Testing a 2-RDM bound against second-order perturbation theory: the valence electrons of alane with the three bonds at Al each 8° out of plane

Alane (AlH₃, SMILES [AlH3]), with the three bonds at Al each 8° out of plane. Bond lengths in Å: Al–H2, Al–H3, Al–H4 1.55. We keep 6 electrons in 7 localized RHF/cc-pVDZ orbitals, and freeze the other 10. Filled in the mean field: 1 = σ(Al–H2), 2 = σ(Al–H3), 3 = σ(Al–H4). Empty: 4 = p(Al), 5 = σ*(Al–H2), 6 = σ*(Al–H3), 7 = σ*(Al–H4).

H = Σ h_pq E_pq + ½ Σ (pq|rs)(E_pq E_rs − δ_qr E_ps), where E_pq = a_p†a_q + b_p†b_q, and a and b annihilate up and down electrons. Our bounds are for this finite model, defined by these rounded integrals, with h_pq = h_qp, (pq|rs) = (qp|rs) = (rs|pq) and all others zero. Repulsion integrals under 12 were replaced by their mean field. All energies are in millihartree.
h11 = −1963, h22 = −1963, h33 = −1963, h44 = −1550, h55 = −1413, h66 = −1413, h77 = −1413, h12 = −49, h13 = −49, h15 = −5, h16 = −64, h17 = −64, h23 = −49, h25 = −64, h26 = −5, h27 = −64, h35 = −64, h36 = −64, h37 = −5, h45 = −28, h46 = −28, h47 = −28, h56 = −40, h57 = −40, h67 = −40
(11|11) = 555, (11|22) = 231, (11|33) = 231, (11|44) = 277, (11|55) = 451, (11|66) = 258, (11|77) = 258, (22|22) = 555, (22|33) = 231, (22|44) = 277, (22|55) = 258, (22|66) = 451, (22|77) = 258, (33|33) = 555, (33|44) = 277, (33|55) = 258, (33|66) = 258, (33|77) = 451, (44|44) = 313, (44|55) = 280, (44|66) = 280, (44|77) = 280, (55|55) = 409, (55|66) = 271, (55|77) = 271, (66|66) = 409, (66|77) = 271, (77|77) = 409
(14|14) = 19, (15|15) = 105, (16|16) = 14, (17|17) = 14, (24|24) = 19, (25|25) = 14, (26|26) = 105, (27|27) = 14, (34|34) = 19, (35|35) = 14, (36|36) = 14, (37|37) = 105, (45|45) = 23, (46|46) = 23, (47|47) = 23, (56|56) = 21, (57|57) = 21, (67|67) = 21
(11|15) = −108, (11|25) = 32, (11|26) = 28, (11|35) = 32, (11|37) = 28, (11|56) = 27, (11|57) = 27, (11|67) = −29, (22|15) = 28, (22|16) = 32, (22|26) = −108, (22|36) = 32, (22|37) = 28, (22|56) = 27, (22|57) = −29, (22|67) = 27, (33|15) = 28, (33|17) = 32, (33|26) = 28, (33|27) = 32, (33|37) = −108, (33|56) = −29, (33|57) = 27, (33|67) = 27, (44|15) = 25, (44|26) = 25, (44|37) = 25, (55|15) = −79, (55|25) = 21, (55|26) = 24, (55|35) = 21, (55|37) = 24, (55|56) = 17, (55|57) = 17, (55|67) = −13, (66|15) = 24, (66|16) = 21, (66|26) = −79, (66|36) = 21, (66|37) = 24, (66|56) = 17, (66|57) = −13, (66|67) = 17, (77|15) = 24, (77|17) = 21, (77|26) = 24, (77|27) = 21, (77|37) = −79, (77|56) = −13, (77|57) = 17, (77|67) = 17
(14|45) = 18, (15|16) = 12, (15|17) = 12, (17|57) = 12, (24|46) = 18, (25|26) = 12, (26|27) = 12, (27|67) = 12, (34|47) = 18, (35|37) = 12, (36|37) = 12

To see why a bound on the energy E of the lowest singlet is loose, we weaken the correlation. Let F = Σ ε_p n_p, where ε is the diagonal of the Fock matrix, and replace H by F + λ(H − F). Does the bound get the energy right to second order in λ, and which conditions make it do so? The variational 2-RDM (two-electron reduced density matrix) lower bound, or bootstrap, is a semidefinite program. Its unknowns are the one- and two-body moments (expectation values), and it minimizes ⟨H⟩ under conditions that the true state meets. The moments that it finds, the minimizer, need not be those of any state. They can be taken real, and averaged over spin rotations. We start with the sum rules ⟨N⟩ = 6, ⟨E_pq N⟩ = 6⟨E_pq⟩ and ⟨S²⟩ = 0, and with ⟨O†O⟩ ≥ 0 for every O that removes two electrons (the P condition), adds two (Q) or moves one (G). At each step we try further conditions, shortlist them by their results, and from that list keep the cheapest that gains at least three quarters as much as the best, as λ → 0 when we aim at weak coupling and otherwise at λ = 1. But if we aim at weak coupling and some get the second order right, we keep the cheapest of those.

For orbital 1, say, α1 = a1†a1, β1 = b1†b1, α1′ = 1 − α1, n1 = E11, m1 = 2 − n1, and d1 projects on double occupation. A configuration lists the number of electrons in each orbital. The upper bound comes from a trial state, here the lowest singlet eigenvector, at −7374.801. Its main configurations, with their weights rounded down, are 2220000 96.8%, 2200002 0.88%, 0220200 0.88%, 2020020 0.88%, 2022000 0.04%, 0222000 0.04%. Numbers are computed in floating point unless they are called proved. Proved bounds are rounded outwards. Unproved energies and gains can be off by 1 in their last digit, as we round them so that they add up. Working uses the printed numbers, an expectation value given without working uses the unrounded moments, and a 0 may be a small number rounded.

The ε_p = h_pp + Σ_i [2(pp|ii) − (pi|pi)], summed over filled i, are −484, −484, −484, 55, 388, 388 and 388. The mean-field determinant has ⟨H⟩ = −7341.
Second-order perturbation theory lowers the energy by λ² times the sum over excitations of a squared matrix element divided by the rise in F. That is 105²/1744 ≈ 6.32 for 11→55, 105²/1744 ≈ 6.32 for 22→66, 105²/1744 ≈ 6.32 for 33→77, 19²/1078 ≈ 0.33 for 11→44, 19²/1078 ≈ 0.33 for 22→44, 19²/1078 ≈ 0.33 for 33→44, 2·12²/1744 ≈ 0.17 for 11→56, 2·12²/1744 ≈ 0.17 for 11→57 and 1.34 for the rest, which add up to 21.63.

At λ = 1, ½ and ¼, the lowest singlet's energy less the determinant's, divided by λ², is −33.801, −26.252 and −23.701. The gaps that P, Q and G leave, divided by λ², are 3.036, 0.942 and 0.441. Their limit as λ → 0 comes from another semidefinite program, for the first- and second-order changes in the moments, and is 0.121. It isn't zero, so P, Q and G get even the second-order energy wrong.

Step 1. We aim at weak coupling, and look at λ = ¼, with the lowest eigenvector there as the trial state. We show a few of the moments, rounded, in units of 10⁻⁶. We mostly pick ones that differ a lot from the trial state's, or that a test below depends on.
moment | meaning | trial state | minimizer
m1m2 | holes in σ(Al–H2) times holes in σ(Al–H3) | 1 | 383
m1m3 | holes in σ(Al–H2) times holes in σ(Al–H4) | 1 | 391
m2m3 | holes in σ(Al–H3) times holes in σ(Al–H4) | 1 | 391
E65 | an electron from σ*(Al–H2) to σ*(Al–H3) | 152 | 118
E51² | a pair from σ(Al–H2) to σ*(Al–H2) | −33126 | −33428
E73² | a pair from σ(Al–H4) to σ*(Al–H4) | −33127 | −33489
E76n5 | an electron from σ*(Al–H3) to σ*(Al–H4), times electrons in σ*(Al–H2) | 8 | −168
Against the trial state, the minimizer changes the terms of H that move no electrons by +0.042. Among the others, it saves most on moving a pair from σ(Al–H4) to σ*(Al–H4) (−0.010), then a pair from σ(Al–H2) to σ*(Al–H2) (−0.008), then a pair from σ(Al–H3) to σ*(Al–H3) (−0.008).
With K = n4 + n5 + n6 + n7 electrons excited, ⟨K(K − 1)⟩/⟨K⟩ would be 1 for double excitations alone. It is 1.00 in the trial state and 2.17 in the minimizer, whose excitations come in larger bunches.

To leading order, a double excitation's probability is the square of its amplitude, the moment that moves two electrons from given filled to given empty spin orbitals. So the sum of those squares, divided by half the number of excited electrons, should be at most 1 to that order. It is 0.999 in the trial state and 0.999 in the minimizer.

To find the numbered tests, we scan thousands of simple inequalities at the minimizer, and pick a few that it breaks, favouring short ones with a large estimated gain.

Erdahl's T2 condition is ⟨O†O + OO†⟩ ≥ 0 for any sum O of products of a creator followed by two annihilators. The three-body terms cancel.
(1) This tests the amplitude for moving an electron from σ*(Al–H3) to σ*(Al–H4) with the T2 operators u = b6†a5a6, v = b5†a5a6 and w = b6†a5a7, writing (u,v) for ⟨u†v + vu†⟩.
(u,u) = ⟨α5α6β6′ + α5′α6′β6⟩ = ⟨β6 + α5α6 − α5β6 − α6β6⟩ = 301 + 82 − 86 − 290 = 7
(v,v) = ⟨α5β5′α6 + α5′β5α6′⟩ = ⟨β5 − α5β5 + α5α6 − β5α6⟩ = 301 − 290 + 82 − 86 = 7
(w,w) = ⟨α5β6′α7 + α5′β6α7′⟩ = ⟨β6 − α5β6 + α5α7 − β6α7⟩ = 301 − 86 + 83 − 87 = 211
(u,v) = ⟨b6†b5 − b6†b5α5 − b6†b5α6⟩ = 59 − 35 − 35 = −11
(u,w) = ⟨a7†a6α5 − a7†a6β6⟩ = −46 − 35 = −81
(v,w) = ⟨−a7†b5†b6a6⟩ = −10
For O = 4u + 2v + w, (O,O) = 16(7) + 4(7) + 211 + 16(−11) + 8(−81) + 4(−10) = −513, which is impossible. The trial state gives 182.

T1 is like T2, but for products of three annihilators. T2′ extends T2 by letting each of its two squares add its own single annihilators, on any of the same orbitals, to O. Braces limit O to some orbitals. Three sets in braces give the orbitals for each of O's three factors. Doublet or quartet limits O to that spin. We can ask that a few orbitals have a positive reduced density matrix, with only the electron numbers and spins that the other orbitals can complete. Its higher moments are new unknowns, shared with any other condition on those orbitals.
A condition's cost is its number of Lagrange multipliers: one for an equation or inequality, and r(r + 1)/2 for each spin block with r rows, which makes 3724 for P, Q and G.
Several candidates are chosen in advance, with each factor on all the filled or all the empty orbitals. They include two blocks of T2′ that we already expect, together, to get the second order right. To search for good orbitals for another condition, we estimate the gains of many choices at the λ that we look at, solve with up to three of the most promising, and list the best at that λ. Other candidates may just take the orbitals of a numbered test. In all we solve with 20 conditions, and list 12.
condition | cost | gap/λ² at 1 | at ½ | at ¼ | as λ → 0
density matrix of {5,6,7} | 105 | 2.765 | 0.737 | 0.301 | 0.011
quartet T2 on {3,5,6,7} | 300 | 2.530 | 0.666 | 0.274 | 0.030
quartet T2 on {5,6,7}†{1,5,6,7}{2,5,6,7} | 465 | 2.533 | 0.684 | 0.294 | 0.042
quartet T1 | 630 | 2.479 | 0.669 | 0.303 | 0.120
doublet T2 on {1,3,5,6,7}†{1,5}{5,6} | 630 | 2.767 | 0.785 | 0.358 | 0.109
T2′ on {1,5,6,7}†{1,5}{5,7} | 744 | 2.787 | 0.808 | 0.366 | 0.103
T1 on {1,2,3}{4,5,6,7}{4,5,6,7} | 1347 | 2.477 | 0.544 | 0.228 | 0.112
T2 on {1,2,3}†{4,5,6,7}{4,5,6,7} | 1347 | 3.036 | 0.942 | 0.441 | 0.121
T2′ on {4,5,6,7}†{1,2,3}{1,2,3} | 1353 | 2.760 | 0.813 | 0.332 | 0.000
T2′ on {1,2,3}†{4,5,6,7}{4,5,6,7} | 2124 | 2.891 | 0.936 | 0.441 | 0.121
T2 on {1,2,3}†{1,2,3}{4,5,6,7} | 3294 | 2.650 | 0.721 | 0.318 | 0.082
T2′ on {1,2,3}†{4,5,6,7}{4,5,6,7} plus T2′ on {4,5,6,7}†{1,2,3}{1,2,3} | 3477 | 2.635 | 0.803 | 0.331 | 0.000
The cheapest that gets the second order right, to these digits, is T2′ on {4,5,6,7}†{1,2,3}{1,2,3}. We keep T2′ on {4,5,6,7}†{1,2,3}{1,2,3}.

Step 2. We aim at full strength, and look at λ = 1. The unit is now 10⁻⁴.
moment | meaning | trial state | minimizer
d7 | σ*(Al–H4) doubly occupied | 93 | 106
m1m2 | holes in σ(Al–H2) times holes in σ(Al–H3) | 6 | 155
m1m3 | holes in σ(Al–H2) times holes in σ(Al–H4) | 6 | 155
E73² | a pair from σ(Al–H4) to σ*(Al–H4) | −1894 | −1994
E75m2 | an electron from σ*(Al–H2) to σ*(Al–H4), times holes in σ(Al–H3) | 8 | −68
Against the trial state, the minimizer changes the terms of H that move no electrons by +5.43. Among the others, it saves most on moving a pair from σ(Al–H4) to σ*(Al–H4) (−1.06), then a pair from σ(Al–H2) to σ*(Al–H2) (−0.95), then a pair from σ(Al–H3) to σ*(Al–H3) (−0.95).
⟨K(K − 1)⟩/⟨K⟩ is 2.19, against 1.03 in the trial state.

(2) This tests the amplitude for moving an electron from σ*(Al–H2) to σ*(Al–H4) with the T2 operators u = b7†a6a7, v = b5†a6a7 and w = b7†a5a6.
(u,u) = ⟨α6α7β7′ + α6′α7′β7⟩ = ⟨β7 + α6α7 − α6β7 − α7β7⟩ = 113 + 22 − 25 − 106 = 4
(v,v) = ⟨β5′α6α7 + β5α6′α7′⟩ = ⟨β5 − β5α6 − β5α7 + α6α7⟩ = 112 − 27 − 25 + 22 = 82
(w,w) = ⟨α5α6β7′ + α5′α6′β7⟩ = ⟨β7 + α5α6 − α5β7 − α6β7⟩ = 113 + 24 − 25 − 25 = 87
(u,v) = ⟨b7†b5 − b7†b5α6 − b7†b5α7⟩ = 29 − (−12) − 13 = 28
(u,w) = ⟨−a7†a5α6 + a7†a5β7⟩ = −(−14) + 13 = 27
(v,w) = ⟨a7†b7†b5a5⟩ = 30
For O = 6u − v − w, (O,O) = 36(4) + 82 + 87 − 12(28) − 12(27) + 2(30) = −287, which is impossible. The trial state gives 50.

(3) This tests the amplitude for moving an electron from σ*(Al–H3) to σ*(Al–H4) with the T1 operators u = b2a5a6, v = b2a6a7 and w = b2a5a7.
(u,u) = ⟨β2α5α6 + β2′α5′α6′⟩ = ⟨β2′ − β2′α5 − β2′α6 + α5α6⟩ = 126 − 33 − 108 + 24 = 9
(v,v) = ⟨β2α6α7 + β2′α6′α7′⟩ = ⟨β2′ − β2′α6 − β2′α7 + α6α7⟩ = 126 − 108 − 32 + 22 = 8
(w,w) = ⟨β2α5α7 + β2′α5′α7′⟩ = ⟨β2′ − β2′α5 − β2′α7 + α5α7⟩ = 126 − 33 − 32 + 22 = 83
(u,v) = ⟨a7†a5β2′ − a7†a5α6⟩ = −18 − (−14) = −4
(u,w) = ⟨−a7†a6β2′ + a7†a6α5⟩ = −16 + (−14) = −30
(v,w) = ⟨−a6†a5β2′ + a6†a5α7⟩ = −15 + (−14) = −29
For O = 2u + 2v + w, (O,O) = 4(9) + 4(8) + 83 + 8(−4) + 4(−30) + 4(−29) = −117, which is impossible. The trial state gives 71.

We solve with 11 conditions, and list 7.
condition | cost | gap/λ² at 1 | at ½ | at ¼ | as λ → 0
(3) with any coefficients | 6 | 2.690 | 0.770 | 0.313 | 0.000
T2 on {5,6,7} | 423 | 2.380 | 0.635 | 0.249 | 0.000
T1 on {1,2,3}{1,2,3}{4,5,6,7} | 744 | 2.470 | 0.625 | 0.244 | 0.000
density matrix of {1,5,6,7} | 902 | 1.973 | 0.474 | 0.175 | 0.000
T2 on {5,6,7}†{5,6}{1,3,5,7} | 1266 | 2.257 | 0.594 | 0.233 | 0.000
quartet T2 on {1,3,5,6,7}†{2,5,6,7}{3,5,6,7} | 1275 | 1.936 | 0.435 | 0.163 | 0.000
T2′ on {1,2,3}†{4,5,6,7}{4,5,6,7} | 2124 | 2.635 | 0.803 | 0.331 | 0.000
We keep the density matrix of {1,5,6,7}.

Step 3. We aim at full strength, and look at λ = 1.
moment | meaning | trial state | minimizer
n4 | electrons in p(Al) | 28 | 94
m1n4 | holes in σ(Al–H2) times electrons in p(Al) | 19 | 151
m2n4 | holes in σ(Al–H3) times electrons in p(Al) | 19 | 136
n4n5 | electrons in p(Al) times electrons in σ*(Al–H2) | 1 | 88
E42² | a pair from σ(Al–H3) to p(Al) | −405 | −698
Against the trial state, the minimizer changes the terms of H that move no electrons by +4.34. Among the others, it saves most on moving a pair from σ(Al–H3) to p(Al) (−0.56), then a pair from σ(Al–H4) to p(Al) (−0.55), then a pair from σ(Al–H4) to σ*(Al–H4) (−0.53).
⟨K(K − 1)⟩/⟨K⟩ is 1.87, against 1.03 in the trial state.

(4) This tests the amplitude for moving an electron from σ(Al–H2) to σ(Al–H4) with the T1 operators u = a1a2a4, v = a1a3a4 and w = a2a3a4.
(u,u) = ⟨α1α2α4 + α1′α2′α4′⟩ = ⟨α4 + α1′α2′ − α1′α4 − α2′α4⟩ = 47 + 26 − 38 − 35 = 0
(v,v) = ⟨α1α3α4 + α1′α3′α4′⟩ = ⟨α4 + α1′α3′ − α1′α4 − α3′α4⟩ = 47 + 26 − 38 − 34 = 1
(w,w) = ⟨α2α3α4 + α2′α3′α4′⟩ = ⟨α4 + α2′α3′ − α2′α4 − α3′α4⟩ = 47 + 30 − 35 − 34 = 8
(u,v) = ⟨−a3†a2α1′ + a3†a2α4⟩ = −(−5) + 7 = 12
(u,w) = ⟨a3†a1α2′ − a3†a1α4⟩ = −14 − 6 = −20
(v,w) = ⟨−a2†a1α3′ + a2†a1α4⟩ = −(−14) + 6 = 20
For O = u − v + w, (O,O) = 0 + 1 + 8 − 2(12) + 2(−20) − 2(20) = −95, which is impossible. The trial state gives 11.6.

(5) This tests the amplitude for moving a pair from p(Al) to σ*(Al–H3) with the T2 operators u = b4†a5a6, v = b5†a4a6 and w = b6†a4a5.
(u,u) = ⟨β4′α5α6 + β4α5′α6′⟩ = ⟨β4 − β4α5 − β4α6 + α5α6⟩ = 47 − 23 − 20 + 4 = 8
(v,v) = ⟨α4β5′α6 + α4′β5α6′⟩ = ⟨β5 − α4β5 + α4α6 − β5α6⟩ = 108 − 23 + 19 − 7 = 97
(w,w) = ⟨α4α5β6′ + α4′α5′β6⟩ = ⟨β6 + α4α5 − α4β6 − α5β6⟩ = 108 + 21 − 20 − 7 = 102
(u,v) = ⟨−a5†b5†b4a4⟩ = −40
(u,w) = ⟨a6†b6†b4a4⟩ = 42
(v,w) = ⟨−a6†b6†b5a5⟩ = −25
For O = 3u + v − w, (O,O) = 9(8) + 97 + 102 + 6(−40) − 6(42) − 2(−25) = −171, which is impossible. The trial state gives 75.

We solve with 13 conditions, and list 8.
condition | cost | gap/λ² at 1 | at ½ | at ¼ | as λ → 0
(5) with any coefficients | 6 | 1.880 | 0.409 | 0.141 | 0.000
density matrix of {1,2,3,4} | 902 | 1.549 | 0.253 | 0.069 | 0.000
density matrix of {2,4,5,6} | 902 | 1.637 | 0.339 | 0.107 | 0.000
quartet T2 on {2,4,5,6,7} | 1275 | 1.572 | 0.241 | 0.072 | 0.000
T1 on {1,2,3}{4,5,6,7}{4,5,6,7} | 1347 | 1.484 | 0.228 | 0.069 | 0.000
T2′ on {1,2,3}†{4,5,6,7}{4,5,6,7} | 2124 | 1.813 | 0.453 | 0.170 | 0.000
T2 on {2,3}†{1,2,3,5}{2,3,5,6,7} | 2359 | 1.656 | 0.362 | 0.129 | 0.000
T2 on {4,5,6,7}†{1,2,3}{4,5,6,7} | 5832 | 1.580 | 0.255 | 0.084 | 0.000
We keep the density matrix of {1,2,3,4}.

Step 4. We aim at full strength, and look at λ = 1.
moment | meaning | trial state | minimizer
n4 | electrons in p(Al) | 28 | 87
m2m3 | holes in σ(Al–H3) times holes in σ(Al–H4) | 6 | 108
m2n6 | holes in σ(Al–H3) times electrons in σ*(Al–H3) | 379 | 413
n6n7 | electrons in σ*(Al–H3) times electrons in σ*(Al–H4) | 10 | 107
E73² | a pair from σ(Al–H4) to σ*(Al–H4) | −1894 | −1939
Against the trial state, the minimizer changes the terms of H that move no electrons by +3.98. Among the others, it saves most on moving a pair from σ(Al–H4) to σ*(Al–H4) (−0.48), then a pair from σ(Al–H3) to p(Al) (−0.44), then a pair from σ(Al–H4) to p(Al) (−0.43).
⟨K(K − 1)⟩/⟨K⟩ is 1.67, against 1.03 in the trial state.

(6) This tests the amplitude for moving an electron from σ*(Al–H2) to σ*(Al–H4) with the T2 operators u = b7†a2a6, v = b5†a2a6 and w = b6†a2a7.
(u,u) = ⟨α2α6β7′ + α2′α6′β7⟩ = ⟨α6 − α2′α6 + α2′β7 − α6β7⟩ = 107 − 104 + 27 − 28 = 2
(v,v) = ⟨α2β5′α6 + α2′β5α6′⟩ = ⟨α6 + α2′β5 − α2′α6 − β5α6⟩ = 107 + 12 − 104 − 9 = 6
(w,w) = ⟨α2β6′α7 + α2′β6α7′⟩ = ⟨α7 + α2′β6 − α2′α7 − β6α7⟩ = 107 + 103 − 28 − 28 = 154
(u,v) = ⟨b7†b5α2′ − b7†b5α6⟩ = −4 − 4 = −8
(u,w) = ⟨−a7†b7†b6a6⟩ = −28
(v,w) = ⟨−a7†b5†b6a6⟩ = −2
For O = 6u + 4v + w, (O,O) = 36(2) + 16(6) + 154 + 48(−8) + 12(−28) + 8(−2) = −414, which is impossible. The trial state gives 208.

We solve with 9 conditions, and list 6.
condition | cost | gap/λ² at 1 | at ½ | at ¼ | as λ → 0
T2 on {5,6,7}†{2}{6,7} | 99 | 1.470 | 0.201 | 0.048 | 0.000
density matrix of {2,5,6,7} | 902 | 1.096 | 0.096 | 0.015 | 0.000
T2′ on {1,2,3}†{4,5,6,7}{4,5,6,7} | 2124 | 1.510 | 0.246 | 0.067 | 0.000
T2 on {1,2,3}†{1,2,3}{4,5,6,7} | 3294 | 1.463 | 0.249 | 0.068 | 0.000
T2 on {1,2,3,5,6,7}†{6,7}{1,2,3} | 3294 | 1.218 | 0.156 | 0.039 | 0.000
T2′ on {1,2,3,5}†{1,2,3}{2,5,6} | 3609 | 1.364 | 0.224 | 0.062 | 0.000
We keep the density matrix of {2,5,6,7}.

At λ = 1 the gap is now 1.096, and the error in the second-order energy has gone from 0.121 to 0.000. Leaving out each addition in turn would lose 0.177, 0.453, 0.577 and 0.453 at λ = 1. For comparison, P, Q and G would leave 0.486 with all of T1 at a cost of 6958, or 0.018 with all of T2′ at a cost of 74781.

For the conditions that we kept, the Lagrange multipliers write H as a constant plus terms with nonnegative expectation values (a sum-of-squares certificate, too long to print). Rounding them and the trial state, checking in exact arithmetic and rounding the result outwards proves −7375.898 ≤ E ≤ −7374.801.
Evaluating the certificate in the trial state shows where the remaining gap is, rounded so as to add up: 0.147 in P, 0.163 in Q, 0.494 in G, 0.022 in T2′ on {4,5,6,7}†{1,2,3}{1,2,3}, 0.085 in the density matrix of {1,5,6,7}, 0.100 in the density matrix of {1,2,3,4} and 0.085 in the density matrix of {2,5,6,7}.